One electron on the bare nuclei of C₃H₃NO (SMILES CC(=O)C#N)

The 8 nuclei of C₃H₃NO are fixed by this idealized Z-matrix, in bohr and degrees:
C1
C2 C1 2.85
O3 C2 2.3 C1 123
C4 C2 2.75 C1 116 O3 180
N5 C4 2.2 C2 180
H6 C1 2.05 C2 110 O3 −120
H7 C1 2.05 C2 110 O3 120
H8 C1 2.05 C2 110 O3 0
One nonrelativistic electron in ℝ³ has H = −½Δ − Σ Zᵢ/rᵢ in atomic units. We enclose the deepest levels of this ion, C₃H₃NO³⁵⁺.

Bounds are rounded outwards (lower ones down, upper ones up). Percentages come from the printed numbers.

Near a nucleus Z, the other 7 attract by Φ + U₁ + U₂ + …, where the multipole Uₗ has the angular mean square (Mₗrˡ)²/(2l+1), so M₁ is the field. Its 1s level should be near e = −Z²/2 − Φ. Distances are shown rounded, but all sums use them unrounded.
C1: Φ = 6/2.85 + 8/4.53 + 6/4.75 + 7/6.71 + 3×1/2.05 ≈ 7.640, so e ≈ −25.640. The fields, 0.74 from C2, 0.39 from O3, 0.27 from C4, 0.24 from H6 and 3 more, combine to M₁ = 1.19; M₂ = 0.252 and M₃ = 0.206.
C2: Φ = 6/2.85 + 8/2.3 + 6/2.75 + 7/4.95 + 3×1/4.04 ≈ 9.922, so e ≈ −27.922. The fields, 1.5 from O3, 0.79 from C4, 0.74 from C1, 0.29 from N5 and 3 more, combine to M₁ = 0.496; M₂ = 0.725 and M₃ = 0.407.
O3: Φ = 6/4.53 + 6/2.3 + 6/4.40 + 7/6.44 + 2×1/5.85 + 1/4.80 ≈ 6.932, so e ≈ −38.932. The fields, 1.1 from C2, 0.31 from C4, 0.29 from C1, 0.17 from N5 and 3 more, combine to M₁ = 1.85; M₂ = 0.588 and M₃ = 0.222.
C4: Φ = 6/4.75 + 6/2.75 + 8/4.40 + 7/2.2 + 2×1/5.26 + 1/6.48 ≈ 8.979, so e ≈ −26.979. The fields, 1.4 from N5, 0.79 from C2, 0.41 from O3, 0.27 from C1 and 3 more, combine to M₁ = 0.019; M₂ = 1.05 and M₃ = 0.183.
N5: Φ = 6/6.71 + 6/4.95 + 8/6.44 + 6/2.2 + 2×1/6.90 + 1/8.57 ≈ 6.482, so e ≈ −30.982. The fields, 1.2 from C4, 0.24 from C2, 0.19 from O3, 0.13 from C1 and 3 more, combine to M₁ = 1.84; M₂ = 0.659 and M₃ = 0.272.

Cutting space into disjoint balls and their exterior, with Neumann conditions, lowers every level. For a nucleus alone in a ball of radius d, the slopes of hydrogen's regular s and p solutions at Zd give floors, in units of Z²: O (d = 1) has its first two levels above −0.501×64 and −0.159×64; N (d = 0.8) has its first two levels above −0.503×49 and −0.181×49; C (d = 0.9) has its first two levels above −0.504×36 and −0.183×36; H (d = 0.6) has no level under −2.557. In C2's ball the others attract by at most Σ Z/(distance − 0.9) ≈ 6/1.95 + 8/1.4 + 6/1.85 + 7/4.05 + 3×1/3.14, which rounds up to 14.8. The exterior's potential is harmonic, so it is lowest on some ball's surface. For each ball, here are that attraction, the floors under its first two levels, and the floor under the potential on its surface.
ball | others | first | second | surface
C1 | 10.7 | −28.9 | −17.3 | −17.4
C2 | 14.8 | −33.0 | −21.4 | −21.5
O3 | 10.1 | −42.2 | −20.3 | −18.1
C4 | 13.2 | −31.4 | −19.8 | −19.9
N5 | 8.7 | −33.4 | −17.6 | −17.5
H6 (the worst H) | 10.6 | −13.2 | – | −12.3
So at most 5 levels lie under ρ = −21.5, set by C2's surface, and the ground energy is at least −42.2, against −648 for the united atom.

With that count, Temple's lower bound lies about σ²/(−21.5 − e) under the energy of a trial function with variance σ². A plain 1s has σ² ≈ M₁²/Z² + 9M₂²/2Z⁴ + 45M₃²/Z⁶. The factor 1 + Σ Uₗ(1/(lZ²) + r/((l+1)Z)), over l ≤ L, cancels those multipoles and gains about 9M₁²/4Z⁴ + 15M₂²/2Z⁶ + 525M₃²/8Z⁸.
C1: σ² ≈ 1.19²/36 + 0.252²/288 + 0.206²/1037 ≈ 0.040, and with every remainder bounded it is at most 0.041, costing 0.041/4.14 = 0.0099. Polarizing gains 0.0025 + 1.0×10⁻⁵ + 1.7×10⁻⁶, and leaves σ² ≤ 0.00050, 0.00013, 7.2×10⁻⁵ for L = 1, 2, 3.
C2: σ² ≈ 0.496²/36 + 0.725²/288 + 0.407²/1037 ≈ 0.0088, and with every remainder bounded it is at most 0.0091, costing 0.0091/6.42 = 0.0014. Polarizing gains 0.00043 + 8.4×10⁻⁵ + 6.5×10⁻⁶, and leaves σ² ≤ 0.0022, 0.00024, 3.3×10⁻⁵ for L = 1, 2, 3.
O3: σ² ≈ 1.85²/64 + 0.588²/910 + 0.222²/5825 ≈ 0.054, and with every remainder bounded it is at most 0.054, costing 0.054/17.4 = 0.0031. Polarizing gains 0.0019 + 9.9×10⁻⁶ + 1.9×10⁻⁷, and leaves σ² ≤ 0.00055, 4.2×10⁻⁵, 3.0×10⁻⁵ for L = 1, 2, 3.
C4: σ² ≈ 0.019²/36 + 1.05²/288 + 0.183²/1037 ≈ 0.0039, and with every remainder bounded it is at most 0.0041, costing 0.0041/5.48 = 0.00075. Polarizing gains 6.3×10⁻⁷ + 0.00018 + 1.3×10⁻⁶, and leaves σ² ≤ 0.0041, 8.3×10⁻⁵, 4.4×10⁻⁵ for L = 1, 2, 3.
N5: σ² ≈ 1.84²/49 + 0.659²/534 + 0.272²/2614 ≈ 0.070, and with every remainder bounded it is at most 0.070, costing 0.070/9.48 = 0.0074. Polarizing gains 0.0032 + 2.8×10⁻⁵ + 8.4×10⁻⁷, and leaves σ² ≤ 0.0013, 0.00014, 9.6×10⁻⁵ for L = 1, 2, 3.

Lehmann's method treats the 5 functions together: if (H−λ)(H−ρ) is negative on the span of m of them, m levels lie between λ and ρ. Terms between sites are bounded by Cauchy–Schwarz. This and Ritz's upper bounds take 0.5 s of interval arithmetic. The table has each level's enclosure without polarization, its widths before rounding as L grows, and the best enclosure.
level | near | L=0 | widths at L=1, 2, 3 | best | width/Φ
1 | O3 | [−38.9351, −38.9319] | 3×10⁻⁵, 2×10⁻⁶, 1×10⁻⁶ | [−38.933818, −38.933815] | 4×10⁻⁵%
2 | N5 | [−30.9893, −30.9818] | 0.0001, 1×10⁻⁵, 9×10⁻⁶ | [−30.985083, −30.985073] | 0.0002%
3 | C2 | [−27.9235, −27.9220] | 0.0003, 4×10⁻⁵, 7×10⁻⁶ | [−27.922591, −27.922583] | 8×10⁻⁵%
4 | C4 | [−26.98000, −26.97925] | 0.0007, 2×10⁻⁵, 1×10⁻⁵ | [−26.97945, −26.97943] | 0.0002%
5 | C1 | [−25.6500, −25.6402] | 0.0001, 3×10⁻⁵, 2×10⁻⁵ | [−25.64273, −25.64270] | 0.0004%

The C levels spread over at least 2.27, from C2 up to C1. To more digits N5's e is in [−30.9818555, −30.9818554], so level 2 lies between 0.00321 and 0.00323 below it. The balls' −42.2 was 8.4% too low.